Moment bounds for two spin-1 ions joined by two ligands at 100°

The cluster has eight orbitals and 12 electrons, with model parameters in eV:
- ions A and B: orbitals d₁ and d₂ at ε = −5; U = 6, J = 1
- ligands L and M: orbitals x and y at ε = −6; U = 4, J = 1.2
Each atom has Σ εᵢnᵢ + U Σ nᵢ↑nᵢ↓, plus Kanamori's (U − 5J/2)nᵢnⱼ − 2J Sᵢ·Sⱼ + J(c†ᵢ↑c†ᵢ↓cⱼ↓cⱼ↑ + h.c.) for each pair of its orbitals. The hopping −t Σσ (c†ᵢσ cⱼσ + h.c.) has t = 0.77 for A(d₁)–L(x) and A(d₁)–M(x); t = −0.77 for B(d₁)–L(x) and B(d₁)–M(x); t = 0.64 for A(d₁)–L(y), B(d₁)–L(y), A(d₁)–M(y) and B(d₁)–M(y); t = −0.1 for A(d₁)–B(d₁).

E(S) is this finite model's lowest energy with total spin S, measured from −38 eV, the rounded minimum without hopping. Do high-degree operators on single atoms or bilinears between atoms give the better lower bound?

Bounds are rounded outwards (lower ones down, upper ones up). Gaps and percentages come from the printed numbers, and those marked ≤ are rounded up.

Writing n(s) for n electrons with spin s, the interacting atoms have these lowest energies at and near their fillings:
- A and B: 1(1/2) at −5; 2(0) at −5; 2(1) at −7; 3(1/2) at −2
- L and M: 2(0) at −9.2; 2(1) at −11.6; 3(1/2) at −12; 4(0) at −12

Without hopping, a lowest state has 2(1) on A, 4(0) on L, 4(0) on M and 2(1) on B, at −7 − 12 − 12 − 7. With it, numerical eigenvectors give E(0) ≤ −0.74256, E(1) ≤ −0.74379 and E(2) ≤ −0.74624. For certified lower bounds we minimize ⟨H⟩ over symmetric moments that make ⟨X†Y⟩ positive semidefinite for X and Y in one list for the whole cluster, in a state annihilated by Σnᵢ − 12, by the total Sᶻ − S and S⁺, and by operators that lead to an impossible sector. The list always has 1, c, c† and the bilinears within each atom.

One route adds the bilinears between atoms, which gives the D, Q and G conditions. The other makes each interacting atom's density matrix positive, and adds the spin-½ parts of its cubic operators c†cc and quintic ones c†c†ccc, with adjoints, in which just one orbital, a hopping one, appears an odd number of times. For example, with A's orbitals numbered in order, the commutator of c₁↑ with that atom's energy is −5c₁↑ + 6n₁↓c₁↑ + 3n₂↑c₁↑ + 4n₂↓c₁↑ − S⁻₂c₁↓ + c†₁↓c₂↓c₂↑. Spin dressing adds Sᶻc↑ + S⁻c↓, with an ion's spin and another atom's hopping electron.

constraints | moments for each S | seconds | E(0) ≥ | E(1) ≥ | E(2) ≥ | gap/|E(1)|
atomic density matrices | 111, 225, 225 | 0.5 | −0.849 | −0.8287 | −0.74705 | 11%
those + cubic | 283, 569, 569 | 2.7 | −0.7825 | −0.7709 | −0.74625 | 3.6%
those + cubic + quintic | 679, 1361, 1361 | 21 | −0.7788 | −0.7701 | −0.74625 | 3.5%
DQG | 289, 696, 696 | 3.4 | −0.7438 | −0.74380 | −0.74625 | ≤0.01%
DQG + atomic density matrices | 299, 713, 713 | 9.2 | −0.7438 | −0.74380 | −0.74625 | ≤0.01%
both routes | 811, 1737, 1737 | 57 | −0.7437 | −0.74380 | −0.74625 | ≤0.01%
both + spin dressing | 998, 2137, 2137 | 101 | −0.74265 | −0.74380 | −0.74625 | ≤0.01%

For the triplet, which hopping takes down to −0.744 eV, DQG ends within 0.01 meV, while the atomic route leaves 26.31 meV. The trial states put the triplet 2.45 meV above the quintet, and the table proves at least 2.44 meV. These are some uncertified optimal moments for S = 1, each rounded on its own, where a hop is Σσ (c†c + h.c.).

mean of | first row | with cubic | DQG | last row | trial state, symmetrized
electrons in A(d₁) | 1.000 | 1.038 | 1.064 | 1.064 | 1.064
electrons in A(d₂) | 1.073 | 1.033 | 1.000 | 1.000 | 1.000
electrons in L(x) | 1.976 | 1.959 | 1.963 | 1.963 | 1.963
electrons in L(y) | 1.951 | 1.970 | 1.974 | 1.974 | 1.974
electrons in B(d₁) | 1.000 | 1.038 | 1.064 | 1.064 | 1.064
electrons in B(d₂) | 1.073 | 1.033 | 1.000 | 1.000 | 1.000
spin squared on A | 1.909 | 1.911 | 1.920 | 1.920 | 1.920
spin squared on B | 1.909 | 1.911 | 1.920 | 1.920 | 1.920
hop A(d₁)–L(x) | 0.154 | 0.275 | 0.263 | 0.263 | 0.263
hop A(d₁)–L(y) | 0.384 | 0.244 | 0.224 | 0.224 | 0.224
hop A(d₁)–B(d₁) | −1.007 | −0.072 | −0.020 | −0.020 | −0.020
hop L(x)–B(d₁) | −0.154 | −0.275 | −0.263 | −0.263 | −0.263
spin product of A and B | −0.927 | −0.919 | −0.938 | −0.938 | −0.938

Scaling every hopping changes the comparison as follows, leaving out S = 2 (within 1 meV throughout).

S | factor | E(S) ≤ | with cubic | gap | DQG | gap
0 | 0.25 | −0.050015 | −0.05032 | 0.61% | −0.050031 | ≤0.04%
0 | 0.5 | −0.19664 | −0.2000 | 1.7% | −0.19670 | 0.031%
0 | 2 | −2.5292 | −2.910 | 15% | −2.5357 | 0.26%
0 | 4 | −11.0806 | −11.191 | 1.0% | −11.0924 | 0.11%
1 | 0.25 | −0.049979 | −0.05029 | 0.62% | −0.049981 | ≤0.01%
1 | 0.5 | −0.19669 | −0.1993 | 1.3% | −0.19670 | ≤0.01%
1 | 2 | −2.53560 | −2.807 | 11% | −2.53562 | ≤0.01%
1 | 4 | −9.2543 | −9.546 | 3.2% | −9.2580 | 0.040%